The best order of 5 unequal ions in a linear harmonic trap

5 classical particles move on the x axis: 4 of kind A (charge q = 1, trap energy 0.5x²) and 1 of kind B (charge q = 1, trap energy x²). A pair at distance r adds qq′/r. Find the order in the ground state, and enclose its energy E₀.

Bounds, including the cost of other orders, are rounded outwards (lower ones down, upper ones up), and the closest rival's energy down and its slack up. Percentages come from the printed bounds.

Clusters first. Write each trap energy as kx²/2. The k total 6, so Lagrange's identity bounds the trap energy below by Σ_pairs kk′r²/12, and each pair can be minimized alone.
pair | number | energy | best r | minimum
AA | 6 | (1/12)r² + 1/r | 1.817 | 0.8255
AB | 4 | (1/6)r² + 1/r | 1.442 | 1.0400
So E₀ ≥ 9.11. The sum of a triple's three such pair energies has the minimum (certified as below) AAA 2.763 (×4), ABA 3.041 (×6). Each pair lies in 3 triples, and dividing the total by 3 gives E₀ ≥ 9.76. The 5 clusters of 4, divided by 3, give 10.62.

In a fixed order each pair energy is convex in x′ − x, so it lies above its tangent at trial positions, a constant force qq′/r². The particles then decouple. With G the net force on one from the others, minimizing kx²/2 − Gx gives E ≥ E_trial − Σ (kx − G)²/(2k) for that whole order. Take AABAA at −1.7, −0.8, 0, 0.8, 1.7. For each later particle, a row gives the distance, the pair energy and the force on that particle.
A₁ | 0.9, 1.1111, 1.235 | 1.7, 0.5882, 0.346 | 2.5, 0.4, 0.16 | 3.4, 0.2941, 0.087
A₂ | 0.8, 1.25, 1.563 | 1.6, 0.625, 0.391 | 2.5, 0.4, 0.16
B₃ | 0.8, 1.25, 1.563 | 1.7, 0.5882, 0.346
A₄ | 0.9, 1.1111, 1.235
particle | G | kx | slack
A₁ | −1.828 | −1.7 | 0.0082
A₂ | −0.879 | −0.8 | 0.0031
B₃ | 0 | 0 | 0
A₄ | 0.879 | 0.8 | 0.0031
A₅ | 1.828 | 1.7 | 0.0082
The rows' pair energies sum to 2.3934 + 2.275 + 1.8382 + 1.1111, and the trap adds 3.5300. The minimum for AABAA is therefore in [11.125, 11.148].

trial for AABAA | lower | upper | gap/E₀
equal spacing 0.9 from −1.8, matched to the equilibrium | 10.97 | 11.18 | 1.9%
equilibrium rounded to 0.1 | 11.125 | 11.148 | 0.21%
equilibrium rounded to 0.01 | 11.14057 | 11.14073 | 0.0014%
equilibrium rounded to 0.001 | 11.1406824 | 11.1406840 | 1.4×10⁻⁵%
Measured from the final upper bound, the cluster bounds leave 18%, 12% and 4.7%.

The closest rival, AAABA, taken at −1.83, −0.92, −0.13, 0.63, 1.61, has the unbalanced forces 0.027, −0.047, 0.017, 0.012, 0.002, so it can't go below its energy less its slack, 11.400 − 0.002 = 11.398. Certifying all 3 orders (up to reflection) at their equilibria, in interval arithmetic, took under 0.01 s.
rank | order | spacings | E, at least
1 | AABAA | 0.92, 0.82, 0.82, 0.92 | 11.1406837
2 | AAABA | 0.90, 0.79, 0.76, 0.98 | 11.400
3 | AAAAB | 0.89, 0.78, 0.75, 0.74 | 12.24
The first equilibrium's energy is at most 11.1406838. So 11.1406837 ≤ E₀ ≤ 11.1406838, and the ground state is AABAA. Any inequivalent order costs at least 0.25 more, about 2.2% of E₀.